He⁺ in a hard sphere with an axial octupole

In atomic units and without spin, H = ½p² − 2/r + 0.02(2z³ − 3x²z − 3y²z) in the continuum ball r < 3, with ψ = 0 at its wall. Enclose E, the lowest level with L_z = 0. Levels are counted within that sector.

Bounds are rounded outwards (lower ones and floors down, upper ones up). Gaps come from the printed numbers.

Split off U = 0.02(2z³ − 3x²z − 3y²z), which is at least −1.08 in the ball. The rest separates, and local energies bound its first levels:
level | orbital | at least | with U = −1.08
1 | 1s | −1.998 | −3.078
2 | 2p | −0.223 | −1.303
3 | 2s | 0.050 | −1.030
4 | 3d | 0.721 | −0.359
5 | 4f | 1.686 | 0.606

Try f = (3 − r)Y(0, 0), where Y(ℓ, m) are normalized spherical harmonics with Condon–Shortley signs.
  (2z³ − 3x²z − 3y²z)Y(0, 0) = r³[(2√7/7)Y(3, 0)], and ⟨r³⟩ = 135/28.
With ⟨½p²⟩ = 5/9 and ⟨1/r⟩ = 5/6, E ≤ 5/9 − 5/3 ≤ −1.111, and the variance is 1.368. Temple's bound E ≥ ⟨H⟩ − variance/(ρ − ⟨H⟩) needs a floor ρ under level 2 but above ⟨H⟩, and −1.303 is too low.

To raise it, replace U by sU − 1.08(1 − s), so that every level rises with s. A floor ρ for one level then stays valid at larger s. There, each negative root of (H − ρ)v = μ(H − ρ)²v in a basis gives a floor ρ + 1/μ for one of the levels below (Lehmann). With 105 polynomials, and each s chosen beforehand from their Ritz values:
s | floor used | new floors, from level 1 | seconds, given the matrices
0.85 | 0.606 for level 5 | −2.160, −0.391, −0.118, 0.552 | 0.01
1 | 0.552 for level 4 | −1.998, −0.232, 0.042 | 0.01
With ρ = −0.232 as the floor for level 2, the single function f gives about −1.1111 − 1.368/0.8791, so E ≥ −2.7.

Lehmann's lower bound is Temple's for the best mixture. Here it and Ritz's upper bound use polynomials in r, x, y and z that vanish at the wall, and Δ ≈ 1.77 is the distance to level 2.
degree | functions | Lehmann from −1.303 | Lehmann from −0.232 | Ritz | gap/Δ | seconds, given the matrices
1 | 1 | no bound | −2.7 | −1.1 | 0.90 | 0.007
2 | 3 | −8.4 | −2.7 | −1.5 | 0.68 | 0.007
3 | 6 | −4.5 | −2.59 | −1.88 | 0.40 | 0.007
4 | 10 | −2.74 | −2.26 | −1.97 | 0.16 | 0.008
5 | 15 | −2.090 | −2.031 | −1.995 | 0.020 | 0.008
7 | 28 | −1.99774 | −1.99747 | −1.99730 | 9.6e-5 | 0.008
9 | 45 | −1.99731096 | −1.99731056 | −1.99731030 | 1.5e-7 | 0.01

The best function has ⟨2z³ − 3x²z − 3y²z⟩ ≈ −0.0202 (f has 0), and its largest weights are 0.999946 on Y(0, 0) and 5.4e-5 on Y(3, 0) (uncertified).

Scaling the applied field:
factor | steps in s | level 2's floor before | after | lower | upper
0.1 | 0 | −0.331 | −0.331 | −1.99712 | −1.99711
0.3 | 1 | −0.547 | −0.304 | −1.99713 | −1.99712
0.7 | 2 | −0.979 | −0.227 | −1.99721 | −1.99720
1 | 2 | −1.303 | −0.232 | −1.99732 | −1.99731
1.3 | 2 | −1.627 | −0.238 | −1.99746 | −1.99744